Both bounds from the moments of r₁₂: masses 3 and 1 with the repulsion 1/(10r)

In the 3D continuum, two particles around a fixed centre have, in scaled units,
H = p₁²/6 + p₂²/2 − 1/r₁ − 1/r₂ + V, with V = 1/(10r₁₂).
Bound the lowest energy E.

Final and intermediate bounds are rounded outwards (lower ones down, upper ones up), with their terms rounded in the safe direction and Δ down. Gaps come from the printed bounds.

1. The bare state. Without V the ground state is φ = exp(−3r₁ − r₂), at −2, and the next level is 3/8 higher. That alone gives E ≥ −2. Convolving the two clouds gives u = r₁₂ the density −(81u/64 − 81u²/16)e^(−2u) + (81u/64 + 27u²/16)e^(−6u), so
⟨1/u⟩ = 57/64, ⟨u⟩ = 205/128, ⟨u²⟩ = 10/3, ⟨u³⟩ = 9851/1152, ⟨u⁴⟩ = 235/9, ⟨u⁵⟩ = 639755/6912.

2. Lower bounds. For any f(u), write ⟨f⟩φ as fφ plus a part orthogonal to φ. A state's overlap with the first is limited by its ⟨V⟩, and with the second by its excitation energy, through Cauchy–Schwarz. So E ≥ −2 + Δ whenever 0 < Δ < 3/8 and ⟨f⟩²/Δ ≥ ⟨f²/V⟩ + Var f/(3/8 − Δ).
f = 1 is Bazley's choice: ⟨1/V⟩ ≤ 16.016 allows Δ = 0.06243, so E ≥ −1.93757.
f = 1 − 0.22u: f² = 1 − 0.44u + 0.0484u², ⟨f⟩ ≥ 0.64765, ⟨f²/V⟩ ≤ 5.4878 and Var f ≤ 0.03719. As 0.64765²/0.07474 ≥ 5.4878 + 0.03719/(3/8 − 0.07474), E ≥ −1.92526.
f = 1 − 0.43u + 0.054u²: f² = 1 − 0.86u + 0.2929u² − 0.04644u³ + 0.002916u⁴, ⟨f⟩ ≥ 0.49132, ⟨f²/V⟩ ≤ 2.9685 and Var f ≤ 0.03661. As 0.49132²/0.07807 ≥ 2.9685 + 0.03661/(3/8 − 0.07807), E ≥ −1.92193.

3. Upper bounds. The trial state g(u)φ lies ⟨(2/3)g′² + Vg²⟩/⟨g²⟩ above −2.
g = 1: E ≤ −2 + 0.089063 ≤ −1.91093.
g = 1 + 0.07u: g² = 1 + 0.14u + 0.0049u² and g′² = 0.0049, so E ≤ −2 + (0.003267 + 0.10385)/1.2405 ≤ −1.91365.
A quadratic term would gain less than 0.0002 (uncertified).

Result: −1.92193 ≤ E ≤ −1.91365. Relative to the trial energy's rise above step 1, 0.08635, the gaps are 27.7% (constant f), 13.4% (linear f) and 9.6% (quadratic f). A large basis gives −1.91417 (uncertified), 0.00776 above the lower bound and 0.00052 below the upper.